Magnetization steps of spins 1 on a pair of butterflies linked at the bodies

All 8 sites have spin s = 1. H = Σ J Sᵢ·Sⱼ over 12 bonds:
J = 1 on 1–2, 1–3, 1–4, 1–5, 2–3, 2–4, 2–6, 5–6, 5–7, 5–8, 6–7, 6–8
Bound the lowest energy E(S) of each total spin. With M the total Sᶻ, which M are provably the ground state's in H − hM?

Bounds on E(S) are rounded outwards (lower ones down, upper ones up). Gaps, steps and percentages come from the printed numbers.

The polarized state has E(8) = 12×1 = 12. A magnon Σ uᵢS⁻ᵢ lowers this by ε if εuᵢ = Σⱼ J sⱼ(uᵢ − uⱼ). Here Σⱼ J sⱼ is 4 on {1,2,5,6} and 2 on {3,4,7,8}, which leads to ε(ε − 2)²(ε − 4)²(ε − 6)(ε² − 6ε + 4) = 0. The largest ε is 6. With each spin split into 2s spins 1/2, magnons are bosons whose hard cores and SᶻSᶻ repulsion (J > 0) only raise the energy, so E(8 − k) ≥ 12 − 6k, and ε is the saturation field. A mode with this ε has u = 1 on {1,6} and −1 on {2,5}, and 0 elsewhere.

For S = 4, split H − 2.5M into solvable pieces, whose minima add up to a lower bound. S(A) sums the spins on the sites A, and a ⊗ b → c gives the sizes of two spins and of their sum. M′ is a piece's own M:
  S₁·S₅ − 0.5M′ is least at 1 ⊗ 1 → 0: −2 − 0.5×0 = −2; likewise S₂·S₆
  0.5 S₁·S(3,4) − M′ is least at 1 ⊗ 2 → 1: 0.5×(−3) − 1×1 = −2.5; likewise S₂·S(3,4), S₅·S(7,8) and S₆·S(7,8)
  0.25 S(1,2,3)² − 0.5M′ is least at spin 0: 0.25×0 − 0.5×0 = 0; likewise S(1,2,4)², S(5,6,7)² and S(5,6,8)²
Bonds in several pieces get their full J: 2×0.5 = 1 on 1–2, 1–3 (and bonds equivalent by symmetry). The pieces' fields total 1 + 3×0.5 = 2.5 on 1, 2, 5, 6; 2×1 + 0.5 = 2.5 on 3, 4, 7, 8. Subtract the squares' s(s+1) terms, 6. The sum is −2×2 − 4×2.5 − 6 = −20, so at M = S, E(S) ≥ −20 + 2.5S.

A moment bound minimizes ⟨H⟩ requiring only ⟨O†O⟩ ≥ 0 for spin polynomials O of a given degree (at degree 3, scalars and vectors on connected sites), and that S² acts as S(S+1) in the moments used. From degree 2 it also uses two facts about a sector's lowest state: ⟨[H, Sᵢ·Sⱼ×Sₖ]⟩ = 0, and ⟨[O, [H, O]]⟩ ≥ 0 for O = Σ c Sᵢ·Sⱼ. At S = 4 the sizes are 7 (<0.1 s), 67 (<0.1 s) and 232 (0.2 s) moments. Certified bounds on E(S), with the pieces retuned for each S:
S | multiplets | magnons ≥ | pieces ≥ | degree 1 ≥ | degree 2 ≥ | degree 3 ≥ | trial ≤
7 | 7 | 6.000 | 5.500 | −1.167 | 5.912 | 5.999 | 6.000
6 | 28 | 0.000 | −1.000 | −5.331 | 0.789 | 0.923 | 0.927
5 | 76 | −6.000 | −5.500 | −8.501 | −3.376 | −3.210 | −3.187
4 | 154 | −12.000 | −10.000 | −11.001 | −6.603 | −6.497 | −6.472
3 | 238 | −18.000 | −12.500 | −13.001 | −8.724 | −8.517 | −8.375
2 | 280 | −24.000 | −14.000 | −14.501 | −10.231 | −10.057 | −10.020
1 | 232 | −30.000 | −14.000 | −15.501 | −11.145 | −11.031 | −11.004
0 | 91 | −36.000 | −14.000 | −16.001 | −11.540 | −11.482 | −11.480

Relative to the spectrum's width, about 12 + 11.48 = 23.48, the worst gaps to the trial energies are 104% for magnons (at S = 0), 18% for pieces (at S = 3), 31% for degree 1 (at S = 7), 1.5% for degree 2 (at S = 3) and 0.60% for degree 3 (at S = 3).

M = S is lowest wherever its trial energy − hS is below the lower bound − hS′ of every other spin S′. That proves these steps below saturation:
  M = 0 between h = 0 and −11.031 + 11.48 = 0.449
  M = 1 between h = −11.004 + 11.482 = 0.478 and −10.057 + 11.004 = 0.947
  M = 2 between h = −10.02 + 11.031 = 1.011 and −8.517 + 10.02 = 1.503
  M = 3 between h = −8.375 + 10.057 = 1.682 and −6.497 + 8.375 = 1.878
  M = 4 between h = −6.472 + 8.517 = 2.045 and −3.21 + 6.472 = 3.262
  M = 5 between h = −3.187 + 6.497 = 3.31 and 0.923 + 3.187 = 4.11
  M = 6 between h = 0.927 + 3.21 = 4.137 and 6 − 0.927 = 5.073
  M = 7 between h = 6 − 0.923 = 5.077 and 12 − 6 = 6
The widest of these, at 1/2 of the full M, spans 20% of the saturation field.